Free energy of a lattice gas with plaquette interactions

Each site of the infinite square lattice is empty (0) or occupied (1). Every 2×2 block has Boltzmann weight 1 with no particle, just an adjacent pair or just a diagonal pair; 2 with one particle or three particles; and is otherwise forbidden. Bound κ = lim Z^(1/N), where Z sums these weights on a rectangle of N sites with free boundaries. The free energy per site is −kT ln κ.

Bounds are rounded outwards (lower ones down, upper ones up), and the gaps between them come from the printed numbers.

Let λₙ and μₙ be the growth factors of Z per row on an open strip and on a cylinder, with rows of n sites. Building Z column by column instead uses a matrix S that is symmetric, because the weights are mirror symmetric. Rayleigh's principle for S, with half of a strip as trial vector, gives κ^(n−m) ≥ λₙ/λₘ for odd m < n, and tr Sⁿ gives κⁿ ≤ μₙ for even n (Calkin–Wilf).

Each growth factor is the top eigenvalue of a transfer matrix T. Rows equivalent under spatial symmetry form one class, as do those joined by a slash, which continue alike. Entry (i, j) sums the weights of all rows of class j that can follow one of class i. Rows that are forbidden, or that nothing can follow, are left out.

Strip of 1, on 0, 1: T = [1 1; 1 1], so λ₁ = 2.
Strip of 2, on 00, 01, 11: T = [1 4 1; 2 2 2; 1 4 0] has the characteristic factor x³ − 3x² − 15x − 6, so λ₂ ≈ 5.7765.
Cylinder of 2, joined both ways round, on 00, 01, 11: T = [1 8 1; 4 2 4; 1 8 0] has the characteristic factor x³ − 3x² − 63x − 30, so μ₂ ≈ 9.7657.
Strip of 3, on 000, 001, 010/101, 011, 111: T = [1 4 8 4 1; 2 5 4 5 2; 4 4 2 4 4; 2 5 4 4 0; 1 4 8 0 0] maps (57, 56, 55, 48, 43) to (956, 940, 926, 806, 721), so 721/43 ≤ λ₃ ≤ 926/55. Numerically, λ₃ ≈ 16.797.
Cylinder of 3, on 000, 001, 011, 111: T = [1 12 12 1; 4 9 9 4; 4 9 8 0; 1 12 0 0] maps (24, 23, 20, 13) to (553, 535, 463, 300), so 553/24 ≤ μ₃ ≤ 535/23. Numerically, μ₃ ≈ 23.179.
Strip of 4, on 0000, 0001, 0010, 0011, 0101, 0110, 0111, 1001, 1011, 1111: T = [1 4 8 4 16 4 4 4 8 1; 2 5 10 8 8 2 5 2 10 2; 4 10 5 4 4 4 10 4 5 4; 2 8 4 1 8 8 4 8 2 0; 8 8 4 8 2 2 8 2 4 8; 4 4 8 16 4 0 0 1 8 0; 2 5 10 4 8 0 0 2 8 0; 4 4 8 16 4 1 4 1 8 4; 4 10 5 2 4 4 8 4 4 0; 1 4 8 0 16 0 0 4 0 0] maps (57, 56, 55, 48, 54, 47, 42, 55, 47, 37) to (2766, 2718, 2682, 2340, 2640, 2307, 2054, 2670, 2307, 1805), so 2766/57 ≤ λ₄ ≤ 2307/47. Numerically, λ₄ ≈ 48.776.
Cylinder of 4, on 0000, 0001, 0011, 0101, 0111, 1111: T = [1 16 16 32 16 1; 4 25 16 8 25 4; 4 16 33 8 8 0; 16 16 16 2 16 16; 4 25 8 8 16 0; 1 16 0 32 0 0] maps (59, 57, 49, 56, 44, 38) to (4289, 4145, 3565, 4064, 3205, 2763), so 4064/56 ≤ μ₄ ≤ 3205/44. Numerically, μ₄ ≈ 72.726.
Cylinder of 6, on 000000, 000001, 000011, 000101, 000111, 001001, 001011, 001111, 010101, 010111, 011011, 011111, 111111: T = [1 24 24 96 24 48 192 24 128 96 48 24 1; 4 57 48 108 48 36 144 48 32 108 36 57 4; 4 48 56 72 40 36 208 33 32 40 32 8 0; 16 108 72 57 72 24 96 72 8 57 24 108 16; 4 48 40 72 33 72 104 8 32 36 64 16 0; 16 72 72 48 144 33 96 72 8 48 33 72 16; 16 72 104 48 52 24 109 84 8 40 20 32 0; 4 48 33 72 8 36 168 16 32 32 0 0 0; 64 96 96 24 96 12 48 96 2 24 12 96 64; 16 108 40 57 36 24 80 32 8 48 16 64 0; 16 72 64 48 128 33 80 0 8 32 32 0 0; 4 57 8 108 16 36 64 0 32 64 0 0 0; 1 24 0 96 0 48 0 0 128 0 0 0 0] maps (39, 38, 33, 37, 29, 37, 32, 25, 36, 28, 28, 22, 18) to (23697, 22944, 19809, 22281, 17417, 22209, 19224, 15121, 21708, 16937, 16821, 13370, 10887), so 22209/37 ≤ μ₆ ≤ 13370/22. Numerically, μ₆ ≈ 602.42.

Each eigenvalue lies between a Rayleigh quotient and the largest ratio (Tv)ᵢ/vᵢ of a positive vector (Collatz–Wielandt), and what follows uses those enclosures unrounded, or the exact values. The table skips some odd n, takes the best m, and gives the least gap so far in ln κ over the estimated entropy, Δ ≈ 0.593 per site.
n | m | κ ≥ | κ ≤ | gap/Δ | time
2 | 1 | 2.8882 | 3.1251 | 13% | <0.01 s
3 | 1 | 2.8980 | – | 13% | <0.01 s
4 | 3 | 2.9037 | 2.9203 | 0.96% | <0.01 s
5 | 3 | 2.9043 | – | 0.93% | <0.01 s
6 | 5 | 2.9045 | 2.9062 | 0.099% | <0.01 s
8 | 7 | 2.90462 | 2.90481 | 0.011% | <0.01 s
10 | 9 | 2.904639 | 2.904661 | 0.0013% | 0.01 s
12 | 11 | 2.9046412 | 2.9046439 | 0.00016% | 0.03 s
14 | 13 | 2.90464147 | 2.90464181 | 2.0×10⁻⁵% | 0.2 s
16 | 15 | 2.904641513 | 2.904641557 | 2.6×10⁻⁶% | 0.6 s

Parity matters here: λ₃/λ₂ = 2.9079 exceeds κ and μ₃^(1/3) = 2.851 is below κ. The trial vector may also weight the states 0, 1 along each side of the strip: (8, 7) lifts √(λ₃/λ₁) from 2.89804 to 2.90372, and (7, 6) lifts √(λ₅/λ₃) from 2.90434 to 2.90451.

Altogether 1.066309979 ≤ ln κ ≤ 1.066309995. With all weights raised to the powers 1 ∓ 0.0005, μ₁₆ gives κ ≤ 2.903953950 and κ ≤ 2.905329404. As ln κ is convex in that power, chords to κ ≥ 2.904641513 bound its slope, the mean log weight per site: 0.47347 ≤ ⟨ln w⟩ ≤ 0.47360. So the entropy has 0.59270 ≤ ln κ − ⟨ln w⟩ ≤ 0.59284.